Intermediate Hamiltonians for the Haken exciton potential

In the continuum in three dimensions, H = −½∇² + V(r) in atomic units, with V(r) = −(1 + 0.25(e^(−0.5r) + e^(−r)))/r. Bound the lowest level E with ℓ = 0 and with ℓ = 1, by splitting off a solvable Coulomb Hamiltonian H₀ and projecting the rest on N functions. Errors, in brackets, are relative to the binding energy.

Bounds are rounded outwards (lower ones down, upper ones up), and the Sturmians' κ and Z in the safe direction. Errors come from the printed numbers.

Write H = H₀ + W with W > 0. By Cauchy–Schwarz, W ≥ Σ|i⟩(B⁻¹)ᵢⱼ⟨j| for any N functions, where Bᵢⱼ = ⟨i|1/W|j⟩. Bazley takes H₀'s lowest eigenstates, so the levels are bounded below by those of an N×N matrix, but capped at the first level of H₀ that is left out. Ritz's upper bound uses ⟨i|W|j⟩ in place of B⁻¹. Integrals and eigenvalues are enclosed in interval arithmetic, and errors are measured from the middle of a validated node count's interval. The tables give that matrix's lowest eigenvalue, the cap, and the resulting bounds.

For ℓ = 0, −0.86320039 < E < −0.86320038, and the next level is between −0.16034 and −0.16033. The base potential −1.5/r leaves W = 0.25(2 − e^(−0.5r) − e^(−r))/r. H₀'s levels begin −9/8, −9/32 and −1/8, and its first two reduced radial functions are r e^(−3r/2) and (1 − 3r/4)r e^(−3r/4). In the first, ⟨1/W⟩ ≈ 3.93346, whose inverse 0.254229 replaces ⟨W⟩ = 1653/6272 ≈ 0.263552. For N = 2, with normalized functions, B ≈ [[3.93346, −0.550062], [−0.550062, 8.77504]] and B⁻¹ ≈ [[0.256477, 0.0160772], [0.0160772, 0.114967]].
N | matrix's lowest | cap | lower | Ritz | lower, next level
1 | −0.87077 | −9/32 | −0.8708 (0.88%) | −0.8614 (0.21%) | −0.282 (76%)
2 | −0.86889 | −1/8 | −0.8689 (0.66%) | −0.86229 (0.11%) | −0.1660 (3.5%)
3 | −0.86847 | −9/128 | −0.8685 (0.61%) | −0.86244 (0.088%) | −0.1644 (2.5%)
4 | −0.8683003 | −0.045 | −0.8684 (0.60%) | −0.86249 (0.082%) | −0.1639 (2.2%)
6 | −0.86817 | −9/392 | −0.8682 (0.58%) | −0.86253 (0.078%) | −0.1636 (2.0%)

Bound Coulomb states are not complete, but the Sturmians Sₙ, which are r e^(−κr) times Laguerre polynomials orthonormal in the weight 1/r, are. With a base −Z/r, they make H₀ + ½κ² diagonal, with entries κ(n + 1) − Z for n = 0, 1, …. Projecting W on Sₙ/r then proves E ≥ −½κ² if that diagonal plus B⁻¹ is positive, and no omitted entry is negative. Any Z ≥ 1.5 keeps W positive, and Z is taken about as large as the omitted entries allow. The Ritz column uses its own κ, at which −½κ² is its result. For N = 1, κ = 1.31455 and Z = 2.6 give the entries −1.28545 and 0.0291, and B⁻¹ ≈ 1.285456 lifts the first to 6.0×10⁻⁶. For N = 2, κ = 1.313951 and Z = 3.9 give the entries −2.586049, −1.272098 and 0.041853. Then B ≈ [[0.3862595976, 0.01331199777], [0.01331199777, 0.3745767641]], and the sum [[0.006058255, −0.09212031], [−0.09212031, 1.400856]] has determinant 5.9×10⁻⁷.
N | κ | Z | lower | Sturmian Ritz | time
1 | 1.31455 | 2.6 | −0.86403 (0.096%) | −0.8539 (1.1%) | 30 ms
2 | 1.313951 | 3.9 | −0.863234 (0.0039%) | −0.86262 (0.067%) | 0.1 s
3 | 1.3139273 | 5.2 | −0.8632025 (0.00025%) | −0.863156 (0.0051%) | 0.2 s
From below, one Sturmian beats the best result with six bound states.

For ℓ = 1, −0.145582966 < E < −0.145582964, and the next level is between −0.06054 and −0.06053. With the base −1.5/r, H₀'s levels begin −9/32, −1/8 and −9/128, and its first two reduced radial functions are r²e^(−3r/4) and (1 − r/4)r²e^(−r/2). In the first, ⟨1/W⟩ ≈ 7.613274, whose inverse 0.1313495 replaces ⟨W⟩ = 745917/5120000 ≈ 0.145687. For N = 2, with normalized functions, B ≈ [[7.613274, −2.102665], [−2.102665, 16.94076]] and B⁻¹ ≈ [[0.136012, 0.0168816], [0.0168816, 0.0611246]].
N | matrix's lowest | cap | lower | Ritz | lower, next level
1 | −0.1499005 | −1/8 | −0.1500 (3.0%) | −0.135 (7.3%) | −0.1250 (106%)
2 | −0.148602 | −9/128 | −0.1487 (2.1%) | −0.1436 (1.4%) | −0.0704 (16%)
3 | −0.14819 | −0.045 | −0.1482 (1.8%) | −0.1442 (0.95%) | −0.0619 (2.3%)
4 | −0.14801 | −1/32 | −0.1481 (1.7%) | −0.1444 (0.81%) | −0.0618 (2.1%)
6 | −0.14786 | −9/512 | −0.1479 (1.6%) | −0.14462 (0.66%) | −0.0617 (1.9%)

The deeper base −4.3/r, tuned for N = 6, has the levels −2.31125, −1849/1800 and −0.5778125. In its lowest state, ⟨1/W⟩ ≈ 0.3753407, whose inverse 2.66425 replaces ⟨W⟩ ≈ 3.25797. For N = 2, with normalized functions, B ≈ [[0.375341, −0.124899], [−0.124899, 0.899552]] and B⁻¹ ≈ [[2.79330, 0.387838], [0.387838, 1.16551]].
N | matrix's lowest | cap | lower | Ritz | lower, next level
1 | 0.3530 | −1849/1800 | −1.028 (606%) | 0.95 (753%) | −1.028 (1600%)
2 | −0.1140 | −0.5778125 | −0.578 (297%) | −0.095 (35%) | −0.578 (855%)
3 | −0.145031 | −0.3698 | −0.370 (154%) | −0.1426 (2.0%) | −0.370 (511%)
4 | −0.146120 | −1849/7200 | −0.257 (77%) | −0.14499 (0.41%) | −0.257 (325%)
6 | −0.146124 | −0.144453 | −0.14613 (0.38%) | −0.14499 (0.41%) | −0.1445 (139%)
The cap sets the lower bound on E at N = 1, 2, 3 and 4.

With Sturmians, the entries are κ(n + 2) − Z. For N = 1, κ = 0.5413 and Z = 1.62 give the entries −0.5374 and 0.0039, and B⁻¹ ≈ 0.537519 lifts the first to 0.00012. For N = 2, κ = 0.53979 and Z = 2.15 give the entries −1.07042, −0.53063 and 0.00916. Then B ≈ [[0.93184380, 0.047479122], [0.047479122, 0.93251031]], and the sum [[0.00551245, −0.0547815], [−0.0547815, 0.544533]] has determinant 7.0×10⁻⁷.
N | κ | Z | lower | Sturmian Ritz | time
1 | 0.5413 | 1.62 | −0.14651 (0.64%) | −0.1435 (1.4%) | 40 ms
2 | 0.53979 | 2.15 | −0.14569 (0.074%) | −0.14510 (0.33%) | 0.1 s
3 | 0.539649 | 2.6 | −0.145611 (0.019%) | −0.14545 (0.091%) | 0.2 s
4 | 0.5396064 | 3.2 | −0.1455876 (0.0032%) | −0.145547 (0.025%) | 0.3 s
6 | 0.53959842 | 4.3 | −0.14558323 (0.00018%) | −0.1455798 (0.0022%) | 0.5 s
From below, two Sturmians beat the best result with six bound states.